⁶⁴Zn in the p3/2–f5/2–p1/2 shell model with pairing and quadrupole forces, spin 2

⁶⁴Zn is modelled as two protons and six neutrons outside an inert ⁵⁶Ni core, in the finite basis of the orbits 1p3/2, 0f5/2 and 1p1/2 at ε = 0, 0.8 and 1.1 MeV. They interact only through isovector pairing of time-reversed states, with G = 0.3 MeV (so that a J = 0 pair in one orbit gains (j + ½)G), and the force −0.05 MeV·(r₁r₂/b²)² P₂(cos θ₁₂) between distinct nucleons, for oscillator orbitals of length b. Bound E, the lowest of the 1,320 levels with spin I = 2.

Bounds are rounded outwards (lower ones down, upper ones up). Gaps come from the printed numbers, and each set of other percentages is rounded to sum to 100%, counting any unlisted rest.

Diagonal elements of the interaction V, in MeV:
p3/2–p3/2, J = 0…3: −0.80, −0.04, 0.12, −0.04
p3/2–f5/2, J = 1…4: −0.17, 0.05, 0.10, −0.07 (T = 0) and −0.15, −0.004, 0.15, −0.04 (T = 1)
p3/2–p1/2, J = 1, 2: −0.20, −0.04 (T = 0) and 0.20, 0.04 (T = 1)
f5/2–f5/2, J = 0…5: −1.13, −0.15, −0.02, 0.10, 0.12, −0.08
f5/2–p1/2, J = 2, 3: 0.03, −0.14 (T = 0) and −0.03, 0.14 (T = 1)
p1/2–p1/2, J = 0, 1: −0.30, 0
Between J = 0 pairs in p3/2, f5/2, p1/2, V ≈ [−0.80, −0.78, −0.71; −0.78, −1.13, −0.76; −0.71, −0.76, −0.30].

Average over all determinants of protons (p3/2)², neutrons (p3/2)⁴ (f5/2)². Pair counts times means of the unrounded V, isospin 0 then 1, are 5·(−0.0405) + 10·(−0.0325) for p3/2–p3/2, 2·(−0.0100) + 10·0.0100 for p3/2–f5/2 and 1·(−0.0137) for f5/2–f5/2. With Σε = 1.6, this centroid, taken without regard to spin, is 1.14.

H is the sum over 28 pairs of V + (ε₁ + ε₂)/7, whose lowest eigenvalues, with their (J, T), are at least −2.142 (0, 1), −0.356 (1, 0), −0.302 (1, 0) and −0.213 (2, 0). So E ≥ 28·(−2.142) ≥ −59.98. By Yang's bound one pair state holds at most 8·18/(2·24) = 3 pairs, so filling the multiplets gives E ≥ 9·(−2.142) + 9·(−0.356) + 9·(−0.302) + 1·(−0.213) ≥ −25.42.

Minimizing ⟨H⟩ over two-body density matrices that obey necessary conditions gives a lower bound. Coupled to good angular momentum, the matrix has 63 entries, with ⟨I²⟩ = 6 (which fixes the spin only on average) and ⟨T²⟩ ≥ 6. D, Q and G require ⟨O†O⟩ ≥ 0 for O = aa, a†a† and a†a, and T1 and T2 require ⟨O†O + OO†⟩ ≥ 0 for a†a†a† and a†a†a, in blocks labelled by the rank and isospin of O. Where a row's optimum clearly violates a block not yet imposed, one is named. The last row gives up isospin averaging, to fix exactly Z = 2 valence protons.
conditions | blocks, largest size | E ≥ | gap | violated eigenvalue | time
D | 10, 5 | −36.00 | 1151% | G(1, 0): −3.0 | 50 ms
DQ | 20, 5 | −36.00 | 1151% | G(1, 0): −3.0 | 70 ms
DG | 22, 8 | −5.70 | 130% | T2(1/2, 1/2): −0.19 | 80 ms
DQG | 32, 8 | −5.70 | 130% | T2(1/2, 1/2): −0.19 | 0.1 s
+T1 | 45, 22 | −5.58 | 126% | T2(1/2, 1/2): −0.17 | 0.3 s
+T2 | 60, 66 | −3.67 | 62% | – | 1 s
+sharp Z | 64, 130 | −3.10 | 43% | – | 15 s
From above, diagonalization (6,303 states, 0.4 s) gives −1.83. So −3.10 ≤ E ≤ −1.83 MeV, with the lower bound from the +sharp Z row, whose own certificate isn't printed. Gaps to that upper bound are shares of 2.97 MeV, the trial state's gain below the centroid.

In the trial state, the DQG certificate's squares make up its gap of 3.87 MeV (G 71%, D 29%). Of its 12 G blocks, these matter most. Listed, from unrounded values, are the lowest eigenvalue at the DQ optimum, the MeV lost if the block is dropped, its squares' value in the trial state, and the main transitions in its leading square (where that is well determined).
block | eigenvalue | loss | value | transitions
(1, 0) | −2.99 | 2.1 | 0.40 | 63% f5/2→p3/2, 16% p3/2→p3/2, 13% p1/2→p1/2
(3, 0) | −1.73 | 1.2 | 0.77 | 26% f5/2→p3/2, 23% p1/2→f5/2, 19% f5/2→p1/2
(2, 0) | −2.27 | 0.58 | 0.41 | 58% f5/2→p3/2, 14% p3/2→f5/2, 12% p1/2→p3/2
(4, 0) | −0.83 | 0.38 | 0.23 | 69% f5/2→p3/2, 31% p3/2→f5/2
(5, 0) | −0.34 | 0.29 | 0.20 | 100% f5/2→f5/2
(1, 1) | −0.77 | 0.17 | 0.65 | 40% p1/2→p1/2, 35% f5/2→p3/2, 10% f5/2→f5/2
(0, 0) | 1.97 | 0.019 | 0.08 | –

The orbits' occupations (uncertified), and the number of pairs in the fullest J = 0 isotriplet:
optimum | p3/2 | f5/2 | p1/2 | pairs
DQ | 2.64 | 3.37 | 2.00 | 18.95
DQG | 3.35 | 3.64 | 1.01 | 3.14
+T1 | 3.17 | 3.86 | 0.96 | 3.14
+T2 | 4.32 | 3.08 | 0.60 | 2.69
diagonalization | 4.45 | 2.86 | 0.69 | 1.99

The lowest level of each of these spins, with the same H, has these two lower bounds and upper bound:
I | DQG | +T2, proton number fixed exactly | E ≤
0 | −5.85 | −3.37 | −3.18
2 | −5.70 | −3.10 | −1.83
4 | −5.33 | −2.42 | −1.08
6 | −4.60 | −1.24 | 0.25
8 | −3.23 | 0.53 | 1.35
10 | −1.26 | 3.12 | 3.32
Above the I = 0 level, I = 2 lies at 0.08 to 1.54, I = 4 lies at 0.76 to 2.29 and I = 6 lies at 1.94 to 3.62 MeV, and I = 8 and 10 lie above it too. A mixture of the I = 0 and 10 trial states has the same ⟨I²⟩ as I = 2 and an energy of at most −2.82, so no further positivity condition could lift that spin's bound above that energy.